Anticommutation bounds for Ising bonds with mixed axes in a field on an elongated triangular bipyramid

With Pauli matrices X, Y, Z on 8 sites, H is the sum of
−XᵢXⱼ on i–j = 1–2, 1–3, 1–4, 2–3, 2–5, 3–6, 4–5, 4–6, 5–6
−2ZᵢZⱼ on i–j = 1–7, 2–7, 3–7, 4–8, 5–8, 6–8
−Zᵢ on every site
Bound its lowest eigenvalue E₀.

Bounds, including those on the stars' eigenvalues, are rounded outwards (lower ones down, upper ones up). Percentages come from the printed bounds.

The 23 terms alone give E₀ ≥ −17×1 − 6×2 = −29. If strings P anticommute in pairs, (Σ cP)² = Σ c². Split H into such groups, and add up their minima:
  −X₁X₂ − 2Z₁Z₇ ≥ −√5
  −X₁X₃ − 2Z₃Z₇ ≥ −√5
  −X₁X₄ − 2Z₄Z₈ ≥ −√5
  −X₂X₃ − 2Z₂Z₇ ≥ −√5
  −X₂X₅ − Z₂ ≥ −√2
  −X₃X₆ − 2Z₆Z₈ ≥ −√5
  −X₄X₅ − 2Z₅Z₈ ≥ −√5
  −X₄X₆ − Z₆ ≥ −√2
  −X₅X₆ − Z₅ ≥ −√2
  the 5 terms left, one by one, ≥ −5
So E₀ ≥ −6×√5 − 3×√2 − 5×1 ≥ −22.660.

Halving some terms between two groups does better:
  −X₁X₂ − 2Z₂Z₇ ≥ −√5
  −X₁X₃ − 2Z₁Z₇ ≥ −√5
  −0.5X₁X₄ − Z₁ ≥ −√1.25
  −0.5X₁X₄ − Z₄ ≥ −√1.25
  −0.5X₂X₃ − Z₂ ≥ −√1.25
  −0.5X₂X₃ − Z₃ ≥ −√1.25
  −X₂X₅ − 2Z₅Z₈ ≥ −√5
  −X₃X₆ − 2Z₃Z₇ ≥ −√5
  −X₄X₅ − 2Z₄Z₈ ≥ −√5
  −X₄X₆ − 2Z₆Z₈ ≥ −√5
  −0.5X₅X₆ − Z₅ ≥ −√1.25
  −0.5X₅X₆ − Z₆ ≥ −√1.25
  −Z₇ ≥ −1
  −Z₈ ≥ −1
So E₀ ≥ −6×√5 − 6×√1.25 − 2×1 ≥ −22.125.

Or split H into stars, each with the field on a site and half of each of its bonds. Their lowest eigenvalues are at least −2.501 for {1…6} and −4 for {7,8}, so E₀ ≥ −23.006.

From above, take a stabilizer state with Z₁ = Z₂ = Z₃ = Z₄ = Z₅ = Z₆ = Z₇ = Z₈ = +1. Then Z₁Z₇ = Z₁·Z₇ = +1, Z₂Z₇ = Z₂·Z₇ = +1, Z₃Z₇ = Z₃·Z₇ = +1, Z₄Z₈ = Z₄·Z₈ = +1, Z₅Z₈ = Z₅·Z₈ = +1 and Z₆Z₈ = Z₆·Z₈ = +1. The other 9 terms average 0, as each anticommutes with one of these (X₁X₂ with Z₁, X₁X₃ with Z₁, X₁X₄ with Z₁, X₂X₃ with Z₂, X₂X₅ with Z₂, X₃X₆ with Z₃, X₄X₅ with Z₄, X₄X₆ with Z₄, …). So E₀ ≤ −6×2 − 8×1 = −20.

Diagonalization certifies −20.91138 ≤ E₀ ≤ −20.91137. Relative to that upper bound, the groups are 5.8% off, the stars 10% and the stabilizer state 4.4%. A moment bound minimizes ⟨H⟩ requiring only ⟨O†O⟩ ≥ 0, for O in the span of 1 and:
  the 24 single Paulis (14 moments after symmetry): E₀ ≥ −23.283, 11% off
  the 23 terms, knowing only which anticommute (Lovász): E₀ ≥ −22.125, 5.8% off
  the terms, with their true products (31 moments): E₀ ≥ −21.651, 3.5% off
  + all strings on a site or bond (112 moments, 0.1 s): E₀ ≥ −20.91149, <0.001% off
  + products of touching terms (129 moments, 0.1 s): E₀ ≥ −20.91140, <0.001% off
  + products of any two terms (265 moments, 2 s): E₀ ≥ −20.91138, <0.001% off

Uncertified means of each type of term:
term | Lovász | last relaxation | a ground state
XX | 0.447 | 0.232 | 0.232
ZZ | 0.894 | 0.934 | 0.934
Z | 0.921 | 0.951 | 0.951